An entropy bound for a polygonal well

(a) A particle in the plane has H = −∇² + N² (ħ²/2m = 1), where N = max[|−3x − y|, |x − 3y|]. Enclose its lowest energy E₀.
(b) As in (a), with N = max[|−4x − y|, |x − 3y|].
(c) As in (a), with N = max[|−6x − y|, |x − 3y|].

Bounds are rounded outwards (lower ones down, upper ones up). Percentage gaps come from the rounded numbers as printed.

(a) Cut the polygon N ≤ 1 into triangles from the origin, which come in opposite pairs. Half of the polygon's sides are
  −3x − y = 1 from (−2/5, 1/5) to (−1/5, −2/5): area 1/10, |∇N|² = 10
  x − 3y = 1 from (−1/5, −2/5) to (2/5, −1/5): area 1/10, |∇N|² = 10
So its area is A = 2(1/10 + 1/10) = 2/5, and |∇N|² has the mean μ = 2(1 + 1)/(2/5) = 10.

The logarithmic Sobolev inequality and Gibbs's principle give βE₀ ≥ 2 + ln(πβ/Z) for every β > 0, where Z = ∫exp(−βN²) = A/β. The best β makes the right side 2. The logarithmic Sobolev bound is E₀ ≥ 2√(π/A) = 2√(5π/2) = √10·√π > 5.60.

A maximum exceeds an average, so N² ≥ (1/2)(−3x − y)² + (1/2)(x − 3y)² = 5x² + 5y². With that oscillator's matrix M, E₀ ≥ √(tr M + 2√det M) = √(10 + 2√25) = 2√5 > 4.47, which is worse.

The state exp(−aN²/2) has the energy μa + 1/a. The best width of the trial state gives E₀ ≤ 2√μ = 2√10 < 6.33.

So 5.60 ≤ E₀ ≤ 6.33, a gap of 12% of the upper bound. A grid gives about 5.70 (uncertified).

(b) Half of the polygon's sides are
  −4x − y = 1 from (−4/13, 3/13) to (−2/13, −5/13): area 1/13, |∇N|² = 17
  x − 3y = 1 from (−2/13, −5/13) to (4/13, −3/13): area 1/13, |∇N|² = 10
So its area is A = 2(1/13 + 1/13) = 4/13, and |∇N|² has the mean μ = 2(17/13 + 10/13)/(4/13) = 27/2.

The logarithmic Sobolev bound is E₀ ≥ 2√(π/A) = 2√(13π/4) = √13·√π > 6.39.

A maximum exceeds an average, so N² ≥ (2/3)(−4x − y)² + (1/3)(x − 3y)² = 11x² + 10xy/3 + 11y²/3. With that oscillator's matrix M, E₀ ≥ √(tr M + 2√det M) = √(44/3 + 2√(338/9)) = √(44/3 + 26√2/3) > 5.18, which is worse.

The best width of the trial state gives E₀ ≤ 2√μ = 2√(27/2) = 3√6 < 7.35.

So 6.39 ≤ E₀ ≤ 7.35, a gap of 13% of the upper bound. A grid gives about 6.57 (uncertified).

(c) Half of the polygon's sides are
  −6x − y = 1 from (−4/19, 5/19) to (−2/19, −7/19): area 1/19, |∇N|² = 37
  x − 3y = 1 from (−2/19, −7/19) to (4/19, −5/19): area 1/19, |∇N|² = 10
So its area is A = 2(1/19 + 1/19) = 4/19, and |∇N|² has the mean μ = 2(37/19 + 10/19)/(4/19) = 47/2.

The logarithmic Sobolev bound is E₀ ≥ 2√(π/A) = 2√(19π/4) = √19·√π > 7.72.

A maximum exceeds an average, so N² ≥ (3/4)(−6x − y)² + (1/4)(x − 3y)² = 109x²/4 + 15xy/2 + 3y². With that oscillator's matrix M, E₀ ≥ √(tr M + 2√det M) = √(121/4 + 2√(1083/16)) > 6.83, which is worse.

The best width of the trial state gives E₀ ≤ 2√μ = 2√(47/2) = √94 < 9.70.

So 7.72 ≤ E₀ ≤ 9.70, a gap of 20% of the upper bound. A grid gives about 8.38 (uncertified).